A two-dimensional donor in a three-quarter disc with a Neumann wall: local-energy bounds

In effective atomic units, H = −½∇² − 1/r acts in the 2D continuum region r < 5, 0 < φ < 3π/2, with ∂ψ/∂r = 0 at r = 5 and ψ = 0 on the flat part of the boundary. The wave function is regular at r = 0. Bound E, the lowest level with the angular factor sin(2φ/3), from both sides. Levels are counted within that sector.

Bounds are rounded outwards (lower ones down, upper ones up). Gaps come from the printed numbers.

The angular factor is an eigenfunction of the angular Laplacian with eigenvalue −4/9. Put r = 5x and write the radial function as r^(2/3) f(x). On 0 < x < 1,
  Hf = [−3x f″ − 7f′ − 30f]/(150x).
The boundary condition is f′(1) = −(2/3)f(1). If f > 0 inside, E lies between the extremes of the local energy e = Hf/f (Barta). For e to stay finite, f needs f′(0) = −(30/7)f(0) (the cusp).

For f = a₀ + a₁x + a₂x² that means 30a₀ + 7a₁ = 0 and 2a₀ + 5a₁ + 8a₂ = 0, so f = 7 − 30x + 17x². It has a zero between 0 and 1/2, since f(1/2) = −15/4, and gives no bound.

Degree 7 allows:
  f = 91 − 390x + 833x² − 1132x³ + 1040x⁴ − 628x⁵ + 225x⁶ − 36x⁷,
  f′ = −390 + 1666x − 3396x² + 4160x³ − 3140x⁴ + 1350x⁵ − 252x⁶,
  f″ = 1666 − 6792x + 12480x² − 12560x³ + 6750x⁴ − 1512x⁵,
  150x·Hf = −4960x + 19158x² − 32600x³ + 28460x⁴ − 10860x⁵ − 450x⁶ + 1080x⁷,
  e = (−2480 + 9579x − 16300x² + 14230x³ − 5430x⁴ − 225x⁵ + 540x⁶)/(6825 − 29250x + 62475x² − 84900x³ + 78000x⁴ − 47100x⁵ + 16875x⁶ − 2700x⁷).
Expand both polynomials in x^j(1 − x)^(7 − j):
j | numerator | denominator | ratio
0 | −2480 | 6825 | −0.3634
1 | −7781 | 18525 | −0.4200
2 | −10906 | 30300 | −0.3599
3 | −10385 | 27600 | −0.3763
4 | −6730 | 17025 | −0.3953
5 | −2530 | 6825 | −0.3707
6 | −666 | 1725 | −0.3861
7 | −86 | 225 | −0.3822
The denominators are positive, so f has no other zero and e is a weighted mean of the ratios. Rows 1 and 2, rounded outwards, prove −0.4201 ≤ E ≤ −0.3599. Subdivision sharpens that to −0.3840 ≤ E ≤ −0.3633, with e least near x = 0.29.

Degree 8 does better:
  f = 91 − 390x + 842x² − 1194x³ + 1218x⁴ − 901x⁵ + 461x⁶ − 145x⁷ + 21x⁸,
  f′ = −390 + 1684x − 3582x² + 4872x³ − 4505x⁴ + 2766x⁵ − 1015x⁶ + 168x⁷,
  f″ = 1684 − 7164x + 14616x² − 18020x³ + 13830x⁴ − 6090x⁵ + 1176x⁶,
  150x·Hf = −5140x + 21306x² − 42132x³ + 49055x⁴ − 33822x⁵ + 11545x⁶ − 354x⁷ − 630x⁸,
  e = (−5140 + 21306x − 42132x² + 49055x³ − 33822x⁴ + 11545x⁵ − 354x⁶ − 630x⁷)/(13650 − 58500x + 126300x² − 179100x³ + 182700x⁴ − 135150x⁵ + 69150x⁶ − 21750x⁷ + 3150x⁸).
Expand both polynomials in x^j(1 − x)^(8 − j):
j | numerator | denominator | ratio
0 | −5140 | 13650 | −0.3766
1 | −19814 | 50700 | −0.3908
2 | −36910 | 99000 | −0.3728
3 | −44151 | 114600 | −0.3853
4 | −34617 | 89700 | −0.3859
5 | −17963 | 47550 | −0.3778
6 | −6575 | 17100 | −0.3845
7 | −1486 | 3900 | −0.3810
8 | −172 | 450 | −0.3822
Rows 1 and 2, rounded outwards, prove −0.3909 ≤ E ≤ −0.3728. Subdivision sharpens that to −0.3823 ≤ E ≤ −0.3765, with e least near x = 0.63.

The next level in the sector is Δ ≈ 0.299 higher. Polynomials fitted to flatten e about a numerical solution's energy, checked exactly, give:
degree | lower | upper | gap/Δ | seconds
4 | −0.54 | −0.17 | 1.2 | 0.007
6 | −0.392 | −0.369 | 0.077 | 0.008
8 | −0.38209 | −0.38149 | 0.0020 | 0.01
10 | −0.3817983 | −0.3817893 | 3.0e-5 | 0.02
13 | −0.3817938217 | −0.3817938135 | 2.7e-8 | 0.03

At E ≈ −0.3818 the eigenfunction's series begins 1 − 4.29x + 9.29x² − 13.4x³ + 14.6x⁴ − 12.7x⁵, and f/91 begins 1 − 4.29x + 9.25x² − 13.1x³ + 13.4x⁴ − 9.90x⁵. The printed f of degree 8 has ⟨r⟩ ≈ 2.135, against 2.137 for the eigenfunction (both uncertified). Its bounds are 0.019 Δ apart, while its mean energy is only 1.0e-6 Δ above E (from unrounded values).

Local-energy bounds on the same level as the outer wall moves:
outer wall's r | lower | upper
3.5 | −0.43342 | −0.43341
4.5 | −0.39254 | −0.39253
5 | −0.38180 | −0.38179
6.5 | −0.36952 | −0.36951
Enlarging the cavity from 3.5 to 4.5 raises the level, which couldn't happen with ψ = 0 on that wall.